A Schur complement for Rydberg atoms with blockade on an open chain of four sites

The bonds ⟨ij⟩ are 1–2, 2–3, 3–4. Each atom is 0 or 1 (excited, at energy δ), and bonded atoms are never both excited. Each allowed flip has amplitude −g. Enclose the lowest eigenvalue E₀ for
  (a) g = 1; δ = 1
  (b) g = 3 on sites 1, 4 and 2 elsewhere; δ = 4
  (c) g = 1; δ = 2 on sites 1, 4 and −1 elsewhere

Bounds, including intermediate ones, are rounded outwards (lower ones down, upper ones up). Percentages come from the rounded numbers as printed.

(a) No off-diagonal element is positive, so by Perron–Frobenius some ground state is nonnegative and has every symmetry. Up to the site permutation (1 4)(2 3), the amplitudes (with their weights) are ψ₁ on 0000 (1), ψ₂ on 1000 (2), ψ₃ on 0100 (2), ψ₄ on 1010 (2), ψ₅ on 1001 (1). The weight w counts the configurations that share an amplitude. H is symmetric for the squared norm Σ wψ², and ⟨H⟩ = Σ wψ(Hψ)/Σ wψ². On the amplitudes, H acts as
  (Hψ)₁ = −2ψ₂ − 2ψ₃
  (Hψ)₂ = −ψ₁ + ψ₂ − ψ₄ − ψ₅
  (Hψ)₃ = −ψ₁ + ψ₃ − ψ₄
  (Hψ)₄ = −ψ₂ − ψ₃ + 2ψ₄
  (Hψ)₅ = −2ψ₂ + 2ψ₅

Single out ψ₁, which has the lowest diagonal entry. Call its index a, and write Hₐₖ for the coefficient of ψₖ in (Hψ)ₐ. The block Q of the other amplitudes has no positive off-diagonal element. So for any positive vector u, it exceeds the diagonal matrix of the ratios dₖ = (Qu)ₖ/uₖ by a sum of squares. Eliminating those amplitudes then proves H ≥ E, if E is below every dₖ and Σₖ HₐₖHₖₐ/(dₖ − E) ≤ Hₐₐ − E. With u = (1, …, 1) the ratios are −1, 0, 0, 0, and E = −2.35 passes:
  2/(−1 + 2.35) + 2/(0 + 2.35) ≤ 2.3326 ≤ 2.35.

With u = (15, 12, 7, 8) the ratios are 0, 5/12, −13/7, −7/4, and E = −1.91 passes:
  2/(0 + 1.91) + 2/(5/12 + 1.91) ≤ 1.9068 ≤ 1.91.

For an upper bound, ψ = (12, 6, 5, 3, 3) has Hψ = (−22, −12, −10, −5, −6) and ⟨H⟩ = (−264 − 144 − 100 − 30 − 18)/(144 + 72 + 50 + 18 + 9) = −556/293 ≤ −1.8976. Second-order perturbation theory, Hₐₐ − Σₖ HₐₖHₖₐ/(Hₖₖ − Hₐₐ), gives −2 − 2 = −4, provably too low.

Hence −1.91 ≤ E₀ ≤ −1.8976, a gap of 0.65% of the trial energy's depth below the best unsymmetrized configuration (at 0). Numerically (uncertified) E₀ ≈ −1.8997, so the lower bound has 83% of the slack.

(b) Now
  (Hψ)₁ = −6ψ₂ − 4ψ₃
  (Hψ)₂ = −3ψ₁ + 4ψ₂ − 2ψ₄ − 3ψ₅
  (Hψ)₃ = −2ψ₁ + 4ψ₃ − 3ψ₄
  (Hψ)₄ = −2ψ₂ − 3ψ₃ + 8ψ₄
  (Hψ)₅ = −6ψ₂ + 8ψ₅

Single out ψ₁. With u = (1, …, 1) the ratios are −1, 1, 3, 2, and E = −5.38 passes:
  18/(−1 + 5.38) + 8/(1 + 5.38) ≤ 5.3636 ≤ 5.38.

With u = (6, 4, 2, 3) the ratios are 11/6, 5/2, −4, −4, and E = −4.19 passes:
  18/(11/6 + 4.19) + 8/(5/2 + 4.19) ≤ 4.1842 ≤ 4.19.

For an upper bound, ψ = (20, 10, 6, 3, 5) has Hψ = (−84, −41, −25, −14, −20) and ⟨H⟩ = (−1680 − 820 − 300 − 84 − 100)/(400 + 200 + 72 + 18 + 25) = −2984/715 ≤ −4.1734. Second-order perturbation theory gives −9/2 − 2 = −6.5, provably too low.

Hence −4.19 ≤ E₀ ≤ −4.1734, a gap of 0.40% of the trial energy's depth below the best unsymmetrized configuration (at 0). Numerically E₀ ≈ −4.1743, so the lower bound has 95% of the slack.

(c) Now
  (Hψ)₁ = −2ψ₂ − 2ψ₃
  (Hψ)₂ = −ψ₁ + 2ψ₂ − ψ₄ − ψ₅
  (Hψ)₃ = −ψ₁ − ψ₃ − ψ₄
  (Hψ)₄ = −ψ₂ − ψ₃ + ψ₄
  (Hψ)₅ = −2ψ₂ + 4ψ₅

Single out ψ₃. With u = (1, …, 1) the ratios are −2, −1, 0, 2, and E = −3.19 passes:
  2/(−2 + 3.19) + 1/(0 + 3.19) ≤ 1.9942 ≤ −1 + 3.19 = 2.19.

With u = (11, 4, 4, 2) the ratios are −8/11, −9/4, 0, 0, and E = −2.52 passes:
  2/(−8/11 + 2.52) + 1/(0 + 2.52) ≤ 1.5125 ≤ −1 + 2.52 = 1.52.

For an upper bound, ψ = (9, 3, 8, 3, 1) has Hψ = (−22, −7, −20, −8, −2) and ⟨H⟩ = (−198 − 42 − 320 − 48 − 2)/(81 + 18 + 128 + 18 + 1) = −305/123 ≤ −2.4796. Second-order perturbation theory gives −1 − 2 − 1/2 = −3.5, provably too low.

Hence −2.52 ≤ E₀ ≤ −2.4796, a gap of 2.7% of the trial energy's depth below the best unsymmetrized configuration (at −1). Numerically E₀ ≈ −2.4814, so the lower bound has 96% of the slack.